A donor in a flat parabolic wire and a perpendicular magnetic field

The confinement has ω_x = 1, and B = 1 lies along z. In effective atomic units and without spin, H = ½(p + A)² + ½x² − 1/r, with A = (0, x). Enclose E, the lowest level with even parity under (x, y) → (−x, −y), in the 2D continuum.

Bounds, including intermediate ones, are rounded outwards (lower ones down, upper ones up). Gaps and percentages come from the printed numbers.

Expanded, H = H₀ − 1/r with H₀ = ½p² + x² + x p_y. Its normal modes have Ω⁴ − 2Ω² = 0, or Ω = 0 and 1.4142. So its spectrum in the sector starts at E₀ ≈ 0.7071.

By the diamagnetic inequality, 0.49(p + A)² − 1/r ≥ −2/0.98. The rest of H is at least 0.071, so E ≥ −1.970. Giving 0.245p² to the attraction puts its level n = 1/2 at −2/0.49. Then H₀ − 0.245p² has Ω⁴ − 1.02Ω² = 0, or Ω = 0 and 1.00995, so it's at least 0.504. Together, E ≥ −3.578. From above, the trial function e^(−λr) with n, m = 1/2, 0 has ⟨H⟩ = 0.5λ² − 2λ + 0.75/λ², and λ = 2.2 gives E ≤ −1.825.

To prove E ≥ ε, show that H − ε has no negative eigenvalue. For a share t of the kinetic energy, write H − ε = [t(p² + λ²)/2 − 1/r] + W. The bracket is diagonal in the Sturmians, which are Coulomb functions with the common exponent λ and ⟨1/r⟩ = 1. Its entries are tλn − 1, with n = radial nodes + |m| + ½, so only the first few are negative. If W ≥ 0, then W ≥ WP(PWP)⁻¹PW for any projector P (Aronszajn), and with P on a few Sturmians that leaves a finite matrix. For one function φ, with w = ⟨s, Wφ⟩ on each Sturmian s, the determinant changes sign, so that one negative eigenvalue is lifted, if ⟨φ, Wφ⟩ + Σw²/(tλn − 1) < 0. Sturmians left out of a table have w = 0.

Take t = 0.5, λ = 3 and ε = −1.968. Then H₀ − 0.25p² has Ω⁴ − Ω² = 0, or Ω = 0 and 1, so it's at least 0.50000. That is at least ε + tλ²/2 = 0.282, so W ≥ 0. For the single Sturmian φ with n, m = 1/2, 0,
  Wφ = [0.75/r − 2.532 + x² + x p_y]φ.
The table has each operator's element between s and φ at λ = 1. By scaling, w is their sum with the weights −2.532/3 = −0.844, 1/3³ ≈ 0.037037 and 1/3 ≈ 0.33333, plus 0.75 for s = φ.
s (n, m) | overlap | x² | x p_y | w | tλn − 1 | w²/(tλn − 1)
1/2, 0 | 1/2 | 3/8 | 0 | 0.3419 | −0.25 | −0.4676
3/2, 0 | −1/2 | −9/8 | 0 | 0.3803 | 1.25 | 0.1157
5/2, 0 | 0 | 9/8 | 0 | 0.04167 | 2.75 | 6.3e-4
5/2, 2 | 0 | 5√6/16 | √6/8 | 0.1304 | 2.75 | 0.006183
5/2, −2 | 0 | 5√6/16 | −√6/8 | −0.07371 | 2.75 | 0.0020
7/2, 0 | 0 | −3/8 | 0 | −0.01389 | 4.25 | 4.5e-5
7/2, 2 | 0 | −√30/16 | 0 | −0.01268 | 4.25 | 3.8e-5
7/2, −2 | 0 | −√30/16 | 0 | −0.01268 | 4.25 | 3.8e-5
The last column and ⟨φ, Wφ⟩ = 0.3419 add up to −0.0011 < 0. That lifts the bracket's only negative entry, so E ≥ −1.968.

A mixture φ = Σ c·s does better, at t = 0.49, λ = 3 and ε = −1.9. Then H₀ − 0.245p² has Ω⁴ − 1.02Ω² = 0, or Ω = 0 and 1.00995, so it's at least 0.50497. That covers ε + tλ²/2 = 0.305. With ⟨X⟩ for ⟨s, Xφ⟩ at λ = 3,
  w = ⟨s, Wφ⟩ = 1.53·n·c − 2.6⟨1⟩ + ⟨x²⟩ + ⟨x p_y⟩.
s (n, m) | c | ⟨1⟩ | ⟨x²⟩ | ⟨x p_y⟩ | w | tλn − 1 | w²/(tλn − 1)
1/2, 0 | 8 | 1.500 | 0.1528 | 0 | 2.373 | −0.265 | −21.25
3/2, 0 | −1 | −1.833 | −0.5139 | 0 | 1.957 | 1.205 | 3.178
5/2, 0 | 0 | 0.3333 | 0.6250 | 0 | −0.2416 | 2.675 | 0.022
5/2, 2 | 0 | 0 | 0.3686 | 1.021 | 1.390 | 2.675 | 0.7223
5/2, −2 | 0 | 0 | 0.36856 | −1.0206 | −0.6520 | 2.675 | 0.16
7/2, 0 | 0 | 0 | −0.3194 | 0 | −0.3194 | 4.145 | 0.025
7/2, 2 | 0 | 0 | −0.2409 | −0.2282 | −0.4691 | 4.145 | 0.053
7/2, −2 | 0 | 0 | −0.24090 | 0.22822 | −0.01268 | 4.145 | 3.9e-5
9/2, 0 | 0 | 0 | 0.05556 | 0 | 0.05556 | 5.615 | 5.5e-4
9/2, 2 | 0 | 0 | 0.04392 | 0 | 0.04392 | 5.615 | 3.4e-4
9/2, −2 | 0 | 0 | 0.04392 | 0 | 0.04392 | 5.615 | 3.4e-4
Here Σ cw = 17.03 and the last column sums to −17.09. Their total is negative, so E ≥ −1.9.

Now P takes all Sturmians with n ≤ N. The upper bound is Rayleigh–Ritz's in the same shells, with its own λ, and both are checked in interval arithmetic.
N | functions | λ | t | lower | upper | gap/binding | seconds, given λ
1/2 | 1 | 2.3 | 0.49 | −1.960 | −1.825 | 0.052 | 0.01
3/2 | 2 | 3.5 | 0.398 | −1.892 | −1.834 | 0.022 | 0.01
5/2 | 5 | 3 | 0.5 | −1.8795 | −1.8731 | 0.0025 | 0.01
9/2 | 13 | 3 | 0.49 | −1.87645 | −1.87598 | 1.8e-4 | 0.01
13/2 | 25 | 3 | 0.49 | −1.876230 | −1.876195 | 1.4e-5 | 0.02
19/2 | 50 | 3 | 0.49 | −1.8762110 | −1.8762091 | 7.4e-7 | 0.02
With E₀ ≈ 0.70710678, the binding energy obeys 2.5833158 ≤ E₀ − E ≤ 2.5833178, and relative gaps use its lower end. The earlier lower bounds fall short of the best upper one by 3.6% (diamagnetic inequality), 66% (shared kinetic energy), 3.6% (one-function projection) and 0.92% (mixture). For a host like CdTe (mass 0.1, permittivity 10) the energy unit is 27.2 meV, so this level lies about 70.3 meV below E₀ at 23.5 T.

Perturbation theory from −2 adds 0.1875 at first order, and −0.03882 (|m| = 0) and −0.06763 (|m| = 2) at second order. Its total, −1.9190, is below the best lower bound by 1.7% of the binding energy.

Keeping only the lowest angular momenta, at N = 13/2 and the same λ, with t searched afresh:
max abs(m) | its weight in ψ at N = 19/2 (uncertified) | lower | upper
0 | 0.9919 | −1.893 | −1.836
2 | 0.0079 | −1.87701 | −1.8749
4 | 1.7e-4 | −1.876289 | −1.876130

The best Ritz function's moments (uncertified), with the first trial's in brackets, are ⟨1/r⟩ ≈ 4.20 (4.40), ⟨x²⟩ ≈ 0.147 (0.155), ⟨y²⟩ ≈ 0.165 (0.155) and ⟨L_z⟩ ≈ 0.00871 (0).

Other levels, bounded the same way:
sector | level | lower | upper | level − E ≥ | ≤
odd m | 1 | 0.1698 | 0.1699 | 2.0460 | 2.0462

Varying a factor on the confining frequencies:
factor | E₀ | binding at least | at most
0.3 | 0.5220 | 2.4694 | 2.4695
0.7 | 0.6103 | 2.5252 | 2.5253
1 | 0.7071 | 2.5833 | 2.5834
1.4 | 0.8602 | 2.6695 | 2.6696